Gap at charge neutrality of a Dirac cone in a square superlattice with plane group p4gm

In the infinite plane, H = σ·p + U + mσz with p = −i∇ and

U = −0.6 C₁ + 0.4 C₃
m = 0.1 + 0.5 C₂
C₁ = cos x cos y
C₂ = sin 2x sin y − sin x sin 2y
C₃ = cos 2x cos 2y

The coordinates are the phases of the reciprocal basis vectors b₁ and b₂, the second anticlockwise of the first, and energies are in units of ħ|b₁| times the cone's velocity. Reciprocal vectors G = (h, j) have integer entries, and |G|² = h² + j². Number the bands in order as …, −1, 1, …, continuing from the bare cones. Bound Δ = min E₁(k) − max E₋₁(k).

Bounds, including those on ‖W‖ and |k| below, are rounded outwards (lower ones down, upper ones up). Percentages and bounds on Δ come from the printed numbers.

Subdivision bounds the two entries of W = U + mσz: −0.55 ≤ 0.1 − 0.6 C₁ + 0.5 C₂ + 0.4 C₃ ≤ 1.12 and −0.75 ≤ −0.1 − 0.6 C₁ − 0.5 C₂ + 0.4 C₃ ≤ 0.92. So ‖W‖ ≤ 1.12.

H has no lowest level, so a truncated matrix A gives no bound by itself. In the window |E| < 0.75, and for |k| ≤ 0.708, an omitted wave keeps a margin d = |G| − 0.708 − 1.12 − 0.75. If every d is positive, the omitted block of H − E has an inverse between ±1/d, even while W is being switched on. So by the Schur complement, with N states kept, bands −1 and 1 lie between levels N/2 and N/2 + 1 of A − R and the same levels of A + R, where R = Σ W|p⟩⟨p|W/d over the omitted states. A bound counts only if it falls inside the window. Where a coarse search puts the edges:

states | least d | E₋₁ at Γ, in A | certified | E₁ at Γ, in A | certified
18 | (√4 − 0.708) − 1.87 ≈ −0.58 | −0.0961 | no bound | 0.0869 | no bound
42 | (√8 − 0.708) − 1.87 ≈ 0.25 | −0.0919 | [−0.26, 0.09] | 0.0817 | [−0.08, 0.25]
90 | (√16 − 0.708) − 1.87 ≈ 1.42 | −0.0863 | [−0.0878, −0.0848] | 0.0852 | [0.0839, 0.0866]
162 | (√26 − 0.708) − 1.87 ≈ 2.52 | −0.08619 | [−0.08625, −0.08614] | 0.08534 | [0.08529, 0.08540]

In A, E₋₁ is too low with 18 or 42 states, and E₁ is too low with 42 or 90 states and too high with 18 states. The lattice's symmetries, with the spin turned to match and time reversed for each reflection, leave 1/8 of the zone, a triangle with corners Γ = (0, 0), X = (1/2, 0) and M = (1/2, 1/2).

k | bare cones | E₋₁ | E₁
Γ | 0, 0 | [−0.087, −0.086] | [0.085, 0.086]
X | −0.50, 0.50 | [−0.459, −0.458] | [0.467, 0.468]
M | −0.71, 0.71 | [−0.627, −0.626] | [0.647, 0.648]

A is affine in k. On a triangle, the top Ritz value of A + R in the centre's states up to band −1 is convex, and so greatest at a corner. Six triangles give E₋₁ ≤ −0.070:

corners | top Ritz value there
Γ, (1/8, 0), (1/16, 1/16) | −0.070, −0.133, −0.112
(1/16, 1/16), (1/8, 0), (1/8, 1/8) | −0.115, −0.130, −0.178
(1/8, 0), (1/4, 0), (1/8, 1/8) | −0.139, −0.237, −0.164
(1/8, 1/8), (1/4, 0), (1/4, 1/4) | −0.178, −0.214, −0.325
(1/4, 0), X, (1/4, 1/4) | −0.237, −0.441, −0.290
(1/4, 1/4), X, M | −0.325, −0.390, −0.587

For E₁, add to A − R a large multiple of the projector on the centre's states up to band −1. By its rank, the least eigenvalue is still at most the level that bounds E₁. That is concave, and so least at a corner. Six triangles give E₁ ≥ 0.069:

corners | least eigenvalue there
Γ, (1/8, 0), (1/16, 1/16) | 0.069, 0.133, 0.111
(1/16, 1/16), (1/8, 0), (1/8, 1/8) | 0.114, 0.130, 0.178
(1/8, 0), (1/4, 0), (1/8, 1/8) | 0.139, 0.238, 0.163
(1/8, 1/8), (1/4, 0), (1/4, 1/4) | 0.178, 0.215, 0.327
(1/4, 0), X, (1/4, 1/4) | 0.238, 0.451, 0.293
(1/4, 1/4), X, M | 0.328, 0.399, 0.606

Conversely, E₋₁ ≥ −0.08625 at Γ and E₁ ≤ 0.08540 there too, so Δ ≤ 0.17165. The slack is the distance to that, as a share of its size. Now bisect the worst cell repeatedly, each half keeping its parent's bound if that is better.

triangles | max E₋₁ ≤ | min E₁ ≥ | Δ ≥ | slack | time
6 + 6 | −0.070 | 0.069 | 0.139 | 19% | 0.5 s
24 + 24 | −0.08614 | 0.08529 | 0.17143 | 0.13% | 2.0 s

So 0.17143 ≤ Δ ≤ 0.17165. Discarding the cells whose bounds rule them out puts the maximum within 0.0079 of Γ and the minimum within 0.0079 of Γ, up to symmetry.